Bounds on the magnetization of the Kondo lattice model on the chain at n = 1

Spin-½ electrons move on an infinite one-dimensional lattice. Each site i also has a localized spin ½, labelled i′. The bonds are j–(j+1). Each site has two bonds.

  H = −Σ_bonds t T_ij + Σ_sites J_K S_i·S_i′,

with T_ij = Σ_σ (c†_iσ c_jσ + h.c.) and S_i the spin at i. Here t = 1 and J_K = 0.5. There is n = 1 electron per site. Let m be twice the total Sᶻ per site, and e(m) the lowest energy per site at that m. How large can m be in a ground state, with and without a field term −b m?

Bounds are rounded outwards (lower ones down, upper ones up), and the lines' intercepts down; a tiny safety margin can shift even round values. Percentages come from the printed numbers, and the percentage of saturation is rounded up.

Lower bounds come from Anderson's argument. In a symmetry-averaged state equivalent terms have equal means, so one cell of H − 2bSᶻ has the same mean as any cluster operator h with the same total coefficient for each type of term. That mean is at least the lowest level of h over all particle numbers. The coefficients are optimized on the sites 0 1 2, and then on 0 1 2 3 4, there with T_ij and S_i·S_j allowed on further pairs, in 6 s a point. Upper bounds are from matrix-product states of bond dimension up to 56. The gap between the two is given relative to the energy 0.924 that the lowest trial state gains over uncorrelated sites, filled at random so as to minimize just the on-site terms. These have energy −0.375.

At m = 1/2, with sites numbered from 1 as listed, the coefficients on three sites, at b = 0, round to
  h = −(T_12 + T_23)/2 + 0.5 S_2·S_2′.
With 0, 1, 2, … electrons the lowest levels are about 0.00, −0.92, −1.434, −1.434, −1.434, −0.92, 0.00. The proved minimum gives e ≥ −1.4342 ≥ −1.435.

At m = 3/2, the coefficients on three sites, at b = 2.13, round to
  h = −(T_12 + T_23)/2 + 0.34(S_1·S_1′ + S_3·S_3′)/2 + 0.16 S_2·S_2′ − 2.17(Sᶻ_1 + Sᶻ_3)/2 − 2.09 Sᶻ_2 − 2.86(Sᶻ_1′ + Sᶻ_3′)/2 − 1.4 Sᶻ_2′.
The levels are about −2.13, −3.63, −4.133, −4.135, −4.133, −3.63, −2.13. The proved minimum gives e ≥ −4.1351 + 2.13 × 1.5 ≥ −0.941. A separate certificate, not shown, has less rounded coefficients, and its own minimum over all particle numbers gives −0.940.

The table's other lower bounds, including all those on 5 sites, come from separate certificates that are not shown. Unless stated otherwise, what follows uses the better lower bound in each row. Full polarization is m = 2. Each certificate holds at every m, as a line of slope b below e(m).
m | lower bound, 3 sites | lower bound, 5 sites | upper bound | gap | the better bound's line
0 | −1.435 | −1.353 | −1.299 | 5.8% | −1.353
1/2 | −1.435 | −1.352 | −1.292 | 6.5% | −1.355 + 0.005m
2/3 | −1.435 | −1.351 | −1.289 | 6.7% | −1.355 + 0.006m
1 | −1.424 | −1.341 | −1.279 | 6.7% | −1.499 + 0.158m
4/3 | −1.294 | −1.116 | −1.062 | 5.8% | −2.832 + 1.287m
3/2 | −0.940 | −0.883 | −0.838 | 4.9% | −3.138 + 1.503m
The fully polarized state is a single product state, with e(2) = 0.125 exactly.

Without a field, no line may lie above a trial energy at the ground state's m. Here the state with m = 0 reaches −1.299, so m ≤ (−1.299 + 2.832)/1.287 ≤ 1.20. That is 60% of saturation at most. By convexity and spin reversal e(0) is the minimum, so full polarization costs at least 0.125 + 1.299 = 1.424 and at most 0.125 + 1.353 = 1.478 per site. To beat the state with m = 3/2, saturation needs b ≥ (0.125 + 0.838)/0.5 ≥ 1.926.

In a field, m minimizes e − bm. A line a + sm and a trial value Φ of e − bm then require a + (s − b)m ≤ Φ.
  At b = 0.3 the state with m = 1 reaches −1.579, so m ≥ (−1.579 + 1.355)/(0.006 − 0.3) ≥ 0.76 and m ≤ (−1.579 + 2.832)/(1.287 − 0.3) ≤ 1.27.
  At b = 0.6 the state with m = 1 reaches −1.879, so m ≥ (−1.879 + 1.355)/(0.006 − 0.6) ≥ 0.88 and m ≤ (−1.879 + 2.832)/(1.287 − 0.6) ≤ 1.39.
  At b = 0.9 the state with m = 4/3 reaches −2.262, so m ≥ (−2.262 + 1.499)/(0.158 − 0.9) ≥ 1.02 and m ≤ (−2.262 + 3.138)/(1.503 − 0.9) ≤ 1.46.
  At b = 1.2 the state with m = 4/3 reaches −2.662, so m ≥ (−2.662 + 1.499)/(0.158 − 1.2) ≥ 1.11 and m ≤ (−2.662 + 3.138)/(1.503 − 1.2) ≤ 1.58.

Convexity also brackets the field that holds a given m between chords (lower limits under 0.01 are left out):
  m = 1/2: b ≤ (−1.279 + 1.352)/0.5 ≤ 0.15
  m = 2/3: b ≤ (−1.279 + 1.351)/(1/3) ≤ 0.22
  m = 1: b ≤ (−1.062 + 1.341)/(1/3) ≤ 0.84
  m = 4/3: b ≥ (−1.116 + 1.279)/(1/3) ≥ 0.48 and b ≤ (−0.838 + 1.116)/(1/6) ≤ 1.67
  m = 3/2: b ≥ (−0.883 + 1.062)/(1/6) ≥ 1.07 and b ≤ (0.125 + 0.883)/0.5 ≤ 2.02